Five strictly correlated dipoles in a row of two model atoms

On a continuous line, the density ρ is a sum of normalized peaks, with weights 2 for exp(−1.5|x|) and 3 for exp(−3|x − 6|). Pairs at distance d repel with w = 1/d³. V is the least mean repulsion of any plan, a joint distribution of the five positions with density ρ.

Bounds on the repulsion are rounded outwards (lower ones down, upper ones up), but the terms of a sum to the nearest. Gaps come from the printed numbers.

Let N(x) be the mean number to the left of x. For falling, convex w, Seidl's plan is optimal (Colombo, De Pascale and Di Marino): draw t uniformly from (0, 1), and put the dipoles where N(x) = t, t + 1, t + 2, t + 3 and t + 4. It keeps the count in every interval as steady as whole numbers allow. Here the dipoles' territories meet at x = 0.00, 3.91, 5.86 and 6.14.

To bound its energy, cut t into K equal slices. Since w is convex, a pair's mean repulsion in a slice is at least w at its mean distance (Jensen), and at most the chord of w there, drawn across all distances that the positions' ranges allow (w at the least, if they are unbounded). For K = 5, with the chords from unrounded positions:
t | ranges of the positions | mean positions | repulsion ≥ | ≤
0 to 0.2 | −∞ to −1.07, 0.00 to 0.15, 3.91 to 5.33, 5.86 to 5.93, 6.14 to 6.21 | −1.7396, 0.0716, 5.0081, 5.8962, 6.1710 | 0.17 + 0.003 + 0.002 + 0.002 + 0.01 + 0.01 + 0.004 + 1.43 + 0.64 + 48.19 ≥ 50.4 | 75.3
0.2 to 0.4 | −1.07 to −0.61, 0.15 to 0.34, 5.33 to 5.56, 5.93 to 5.98, 6.21 to 6.31 | −0.8154, 0.2401, 5.4575, 5.9520, 6.2552 | 0.850 + 0.004 + 0.003 + 0.003 + 0.007 + 0.005 + 0.005 + 8.270 + 1.970 + 35.877 ≥ 46.9 | 66.9
0.4 to 0.6 | −0.61 to −0.34, 0.34 to 0.61, 5.56 to 5.69, 5.98 to 6.02, 6.31 to 6.44 | −0.467, 0.467, 5.632, 6.000, 6.369 | 1.23 + 0.004 + 0.004 + 0.003 + 0.01 + 0.01 + 0.005 + 20.07 + 2.50 + 19.90 ≥ 43.7 | 61.2
0.6 to 0.8 | −0.34 to −0.15, 0.61 to 1.07, 5.69 to 5.79, 6.02 to 6.07, 6.44 to 6.67 | −0.2401, 0.8154, 5.7449, 6.0481, 6.5429 | 0.85 + 0.005 + 0.004 + 0.003 + 0.01 + 0.01 + 0.01 + 35.88 + 1.97 + 8.25 ≥ 46.9 | 66.9
0.8 to 1 | −0.15 to 0.00, 1.07 to 3.91, 5.79 to 5.86, 6.07 to 6.14, 6.67 to ∞ | −0.0716, 1.7254, 5.8291, 6.1039, 7.0051 | 0.17 + 0.005 + 0.004 + 0.003 + 0.01 + 0.01 + 0.01 + 48.19 + 0.61 + 1.37 ≥ 50.3 | 77.2

Averaging over the slices, with the last upper bound standing for V in gap/V:
K | V ≥ | V ≤ | gap/V | time
1 | 21.3 | no bound | – | 0.01 s
2 | 42.4 | 314.4 | 558% | 0.01 s
5 | 47.64 | 69.50 | 45% | 0.03 s
20 | 48.68 | 49.92 | 2.5% | 0.1 s
100 | 48.750 | 48.801 | 0.10% | 0.4 s
500 | 48.75354 | 48.75564 | 0.0043% | 2 s

The dual certificate is the Kantorovich potential u, whose slope at x is the leftward force from the other dipoles when one is at x. With u(−∞) = 0, uncertified and from unrounded positions:
x | ρ | N(x) | the others | u′ | u
−3 | 0.017 | 0.011 | 0.0, 4.4, 5.9, 6.1 | 0.04 | 0.04
−2 | 0.075 | 0.050 | 0.0, 4.9, 5.9, 6.2 | 0.18 | 0.13
−1 | 0.33 | 0.223 | 0.2, 5.4, 5.9, 6.2 | 1.61 | 0.75
1 | 0.33 | 1.777 | −0.2, 5.8, 6.1, 6.6 | −1.60 | 0.77
2 | 0.075 | 1.950 | 0.0, 5.8, 6.1, 7.1 | −0.15 | 0.17
3 | 0.017 | 1.989 | 0.0, 5.9, 6.1, 7.6 | 0.05 | 0.13
4 | 0.015 | 2.001 | −4.5, 0.0, 5.9, 6.1 | 0.38 | 0.30
5 | 0.22 | 2.074 | −1.7, 0.1, 5.9, 6.2 | 6.45 | 2.17
6 | 4.5 | 3.500 | −0.5, 0.5, 5.6, 6.4 | −0.05 | 167.69
7 | 0.22 | 4.925 | −0.1, 1.7, 5.8, 6.1 | −6.46 | 2.16

Moving the peaks, with their shapes fixed (K = 200):
centres | V ≥ | V ≤
0, 3 | 50.588 | 50.601
0, 4.5 | 48.954 | 48.968
0, 9 | 48.711 | 48.725
0, 12 | 48.705 | 48.719